A sum of squares for the transverse-field Ising model on a graph of six sites and six bonds

Each site has a spin ½ with Pauli matrices X, Y, Z, and a string is a product of these. Enclose the lowest eigenvalue E₀ of
  (a) H = −Z₁Z₂ − Z₂Z₃ − Z₂Z₄ − Z₃Z₅ − Z₄Z₅ − Z₄Z₆ − 2X₁ − 2X₂ − 2X₃ − 2X₄ − 2X₅ − 2X₆
  (b) H = −2Z₁Z₂ − 2Z₂Z₃ + 2Z₂Z₄ − 2Z₃Z₅ − 2Z₄Z₅ − 2Z₄Z₆ − 2X₁ − X₂ − X₃ − X₄ − X₅ − 2X₆

Bounds are rounded outwards (lower ones down, upper ones up). Unless stated otherwise, percentages come from the rounded numbers as printed.

(a) Giving each term its own lowest eigenvalue, E₀ ≥ −18. The aim is to write the energy as a constant plus squares A†A, whose means cannot be negative. H is unchanged by the site permutation (1 6)(2 4)(3 5). Average the ground state over the group that this generates, and write ≃ between operators that then have equal means. Then H ≃ −2Z₁Z₂ − 2Z₂Z₃ − Z₂Z₄ − Z₃Z₅ − 4X₁ − 4X₂ − 4X₃. In A†A, two strings with real coefficients leave a cross term only if they commute, and a relative factor i reverses that. Take
  A₁ = 2 + Z₂Z₄ − 9Z₄Z₅ + 8iZ₄Y₅ + 2Z₃Z₄
    A₁†A₁ = 154 + 4Z₂Z₄ − 36Z₄Z₅ + 8Z₃Z₄ − 18Z₂Z₅ + 4Z₂Z₃ − 144X₅ − 36Z₃Z₅ ≃ 154 + 4Z₂Z₄ − 32Z₂Z₃ − 10Z₂Z₅ − 144X₃ − 36Z₃Z₅
  A₂ = 3 − 4X₂ − iY₁Z₂ − iY₂Z₃ − iY₂Z₄
    A₂†A₂ = 28 − 24X₂ + 8Y₁Y₂ − 8Z₂Z₃ − 8Z₂Z₄ + 2Z₃Z₄ ≃ 28 − 24X₂ + 8Y₁Y₂ − 8Z₂Z₃ − 8Z₂Z₄ + 2Z₂Z₅
  A₃ = 6Z₁ − 3Z₂ − 5iY₁ + 2iY₂
    A₃†A₃ = 74 − 36Z₁Z₂ − 60X₁ − 12X₂ − 20Y₁Y₂
Let W = A₁†A₁ + 5A₂†A₂ + 2A₃†A₃, and compare it with the energy term by term:
operator | coefficient in W | in 36H
Z₁Z₂ | 2·(−36) = −72 | −72
Z₂Z₃ | −32 + 5·(−8) = −72 | −72
Z₂Z₄ | 4 + 5·(−8) = −36 | −36
Z₃Z₅ | −36 | −36
X₁ | 2·(−60) = −120 | −144
X₂ | 5·(−24) + 2·(−12) = −144 | −144
X₃ | −144 | −144
Z₂Z₅ | −10 + 5·2 = 0 | 0
Y₁Y₂ | 5·8 + 2·(−20) = 0 | 0
1 | 154 + 5·28 + 2·74 = 442 | 0
So 36H ≃ W − 442 − 24X₁. As ⟨W⟩ ≥ 0 and no string's mean exceeds 1 in size, E₀ ≥ (−442 − 24)/36 = −233/18 ≥ −12.9445.

For an upper bound, start from the state with X₁ = X₂ = X₃ = X₄ = X₅ = X₆ = 1. With c = cos θ and s = sin θ, U = exp(iθG/2) has U†PU = cP + i·sPG if P anticommutes with G. Apply U in turn for
  G = Z₄Y₆, c₁ = 24/25, s₁ = 7/25
  G = Z₄Y₅, c₂ = 24/25, s₂ = 7/25
  G = Y₂Z₄, c₃ = 24/25, s₃ = 7/25
  G = Z₂Y₃, c₄ = 24/25, s₄ = 7/25
Only products of the fixed strings have nonzero means in the starting state, so ⟨Z₁Z₂⟩ = 0, ⟨Z₂Z₃⟩ = s₄ = 7/25, ⟨Z₂Z₄⟩ = s₃ = 7/25, ⟨Z₃Z₅⟩ = s₂s₃s₄ = 343/15625, ⟨Z₄Z₅⟩ = s₂ = 7/25, ⟨Z₄Z₆⟩ = s₁ = 7/25, ⟨X₁⟩ = 1, ⟨X₂⟩ = c₃c₄ = 576/625, ⟨X₃⟩ = c₄ = 24/25, ⟨X₄⟩ = c₁c₂c₃ = 13824/15625, ⟨X₅⟩ = c₂ = 24/25, ⟨X₆⟩ = c₁ = 24/25. This gives ⟨H⟩ = −7/25 − 7/25 − 343/15625 − 7/25 − 7/25 − 2 − 2·(576/625) − 2·(24/25) − 2·(13824/15625) − 2·(24/25) − 2·(24/25) ≤ −12.5146.

Hence −12.9445 ≤ E₀ ≤ −12.5146, a gap of 3.4% of the trial energy's depth below the spectrum's mean (at 0). Numerically (uncertified) E₀ ≈ −12.8096, so the upper bound has 69% of the slack. Of the unrounded lower bound's slack in the ground state, in shares rounded to add up, the squares in turn hold 15%, 47%, 20%, and the leftover terms 18%.

(b) Term by term, E₀ ≥ −20. Average as before. Then H ≃ −4Z₁Z₂ − 4Z₂Z₃ + 2Z₂Z₄ − 2Z₃Z₅ − 4X₁ − 2X₂ − 2X₃. Take
  A₁ = 3 − Z₂Z₃ − 2Z₃Z₅ − 2X₃ − iZ₂Y₃ + Z₂Z₅
    A₁†A₁ = 20 − 14Z₂Z₃ − 14Z₃Z₅ − 10X₃ + 10Z₂Z₅
  A₂ = 6 − 3Z₂Z₃ + 3Z₂Z₄ − 6X₂ − 2iY₁Z₂ − 2iY₂Z₃ + 2iY₂Z₄ − 2Z₃Z₄
    A₂†A₂ = 106 − 72Z₂Z₃ + 72Z₂Z₄ − 48X₂ − 50Z₃Z₄ + 24Y₁Y₂ ≃ 106 − 72Z₂Z₃ + 72Z₂Z₄ − 48X₂ − 50Z₂Z₅ + 24Y₁Y₂
  A₃ = 4Z₄ − 6Z₆ − iY₄ + 4iY₆
    A₃†A₃ = 69 − 48Z₄Z₆ − 8X₄ − 48X₆ − 8Y₄Y₆ ≃ 69 − 48Z₁Z₂ − 8X₂ − 48X₁ − 8Y₁Y₂
Let W = 5A₁†A₁ + A₂†A₂ + 3A₃†A₃:
operator | in W | in 36H
Z₁Z₂ | 3·(−48) = −144 | −144
Z₂Z₃ | 5·(−14) − 72 = −142 | −144
Z₂Z₄ | 72 | 72
Z₃Z₅ | 5·(−14) = −70 | −72
X₁ | 3·(−48) = −144 | −144
X₂ | −48 + 3·(−8) = −72 | −72
X₃ | 5·(−10) = −50 | −72
Z₂Z₅ | 5·10 − 50 = 0 | 0
Y₁Y₂ | 24 + 3·(−8) = 0 | 0
1 | 5·20 + 106 + 3·69 = 413 | 0
So 36H ≃ W − 413 − 2Z₂Z₃ − 2Z₃Z₅ − 22X₃. Thus E₀ ≥ (−413 − 2 − 2 − 22)/36 = −439/36 ≥ −12.1945.

For an upper bound, take these blocks side by side (unnormalized, with Z = 1 on ↑):
  7|↑↑⟩ + |↑↓⟩ + 3|↓↑⟩ + |↓↓⟩ on sites 1 and 2, with ⟨X₁⟩ = 11/15, ⟨X₂⟩ = 1/3, ⟨Z₂⟩ = 14/15, ⟨Z₁Z₂⟩ = 2/3
  4|↑↑⟩ + 5|↑↓⟩ + |↓↑⟩ + 4|↓↓⟩ on sites 3 and 5, with ⟨X₃⟩ = ⟨X₅⟩ = 24/29, ⟨Z₃⟩ = 12/29, ⟨Z₅⟩ = −12/29, ⟨Z₃Z₅⟩ = 3/29
  |↑↑⟩ + |↑↓⟩ + 3|↓↑⟩ + 7|↓↓⟩ on sites 4 and 6, with ⟨X₄⟩ = 1/3, ⟨Z₄⟩ = −14/15, ⟨X₆⟩ = 11/15, ⟨Z₄Z₆⟩ = 2/3
A term's mean is the product of its parts' means in the blocks. This gives ⟨H⟩ = −2·(2/3) − 2·(14/15)·(12/29) + 2·(14/15)·(−14/15) − 2·(3/29) − 2·(−14/15)·(−12/29) − 2·(2/3) − 2·(11/15) − 1/3 − 24/29 − 1/3 − 24/29 − 2·(11/15) ≤ −11.4157.

Hence −12.1945 ≤ E₀ ≤ −11.4157, a gap of 6.8% of the trial energy's depth below the spectrum's mean (at 0). Numerically E₀ ≈ −11.8318, so the upper bound has 53% of the slack. The squares hold 10%, 22%, 6%, and the leftover terms 62%.